Two equal rooms joined by three doors

The hard box 0 < x < 12, 0 < y < 5 has a thin hard wall at x = 6, open for 0 < y < 1, 2 < y < 3 and 4 < y < 5. Bound the lowest levels of the continuum −∇².

Bounds, including those on the lowest level's shift, are rounded outwards (lower ones down, upper ones up). Gaps and the shift come from the printed numbers.

Without the wall, the first levels are 169π²/3600 = 0.4633 and 61π²/900 = 0.66894. With the doors shut, the first is 61π²/900 = 0.66894. At energy E, the mode sin qy with q = mπ/5 has κ = √(q² − E), and with unit value at the wall and zero at both ends, its slope drops there by D = 2κ coth 6κ.

Weinstein's method lowers the levels by relaxing ψ = 0 on the wall to the single condition ∫gψ dy = 0. Take g = 6 on (1, 1.25), 5 on (1.25, 1.75), 12 on (1.75, 2), 12 on (3, 3.25), 5 on (3.25, 3.75) and 6 on (3.75, 4), so that G = ∫g sin qy dy = [6 cos(q) − cos(5q/4) + 7 cos(7q/4) − 12 cos(2q) + 12 cos(3q) − 7 cos(13q/4) + cos(15q/4) − 6 cos(4q)]/q. At E = 0.648:

m | κ | D | G | G²/D ≤
1 | 0.503206i | −8.184 | 11.512 | −16.19
3 | 1.7044 | 3.409 | 1.748 | 0.90
5 | 3.0367 | 6.073 | −7.858 | 10.17
7 | 4.324 | 8.648 | 3.748 | 1.63
9 | 5.597 | 11.19 | −2.051 | 0.38
11 | 6.864 | 13.73 | 2.341 | 0.40
13 | 8.128 | 16.26 | 1.828 | 0.21
15 | 9.390 | 18.78 | −5.020 | 1.35
17 | 10.65 | 21.30 | 2.633 | 0.33
19 | 11.91 | 23.82 | −0.222 | 0.01

The modes that the table skips have G = 0. The later terms add at most 0.66, for a total of at most −0.15. A negative total means that the constraint removes the one level below E, so λ₁ ≥ 0.648. From above, let ψ solve −∇²ψ = Eψ in each room. Across the doors it is piecewise linear, with 0 at the ends and 1 at 0.5, 3 at 2.5 and 1 at 4.5. Its transform is F = [4 sin(q/2) − 2 sin(q) − 6 sin(2q) + 12 sin(5q/2) − 6 sin(3q) − 2 sin(4q) + 4 sin(9q/2)]/q². At E = 0.657:

m | κ | D | F | F²D ≤
1 | 0.51207i | −14.782 | 1.7942 | −47.58
3 | 1.702 | 3.404 | −0.641 | 1.40
5 | 3.035 | 6.070 | 2.0264 | 24.93
7 | 4.323 | 8.646 | −0.4537 | 1.78
9 | 5.596 | 11.19 | 0.883 | 8.73
11 | 6.864 | 13.73 | −0.591 | 4.80
13 | 8.128 | 16.26 | 0.132 | 0.29
15 | 9.390 | 18.78 | −0.225 | 0.96
17 | 10.65 | 21.30 | 0.020 | 0.01
19 | 11.91 | 23.82 | −0.005 | 0.01

The modes that the table skips have F = 0. The later terms add at most 1.13, for a total of at most −3.54. This has the sign of ∫|∇ψ|² − Eψ², so λ₁ ≤ 0.657. With several functions of each kind the sums become matrices, whose negative eigenvalues count the levels. The first row below starts afresh, with a constant g on each piece of wall and a single hat function in each door, and later rows subdivide these, most finely near the wall's tips. Levels that the first row already fixes to within 0.05% are left out.

functions g, ψ | λ₁ | λ₃ | λ₅ | λ₁'s gap/shift | time
2, 3 | 0.643 to 0.657 | 1.387 to 1.439 | 1.838 to 1.847 | 76% | 0.1 s
8, 7 | 0.6482 to 0.6530 | 1.406 to 1.426 | 1.840 to 1.844 | 26% | 0.1 s
16, 17 | 0.6497 to 0.6510 | 1.413 to 1.418 | 1.841 to 1.843 | 7.0% | 0.1 s
36, 41 | 0.650309 to 0.650399 | 1.415 to 1.416 | 1.841 to 1.842 | 0.49% | 0.3 s

The shift of λ₁ from the shut room is 0.01854 to 0.01864, and the table divides by the first. This shift is also the splitting from the lowest odd state, since that ignores the doors.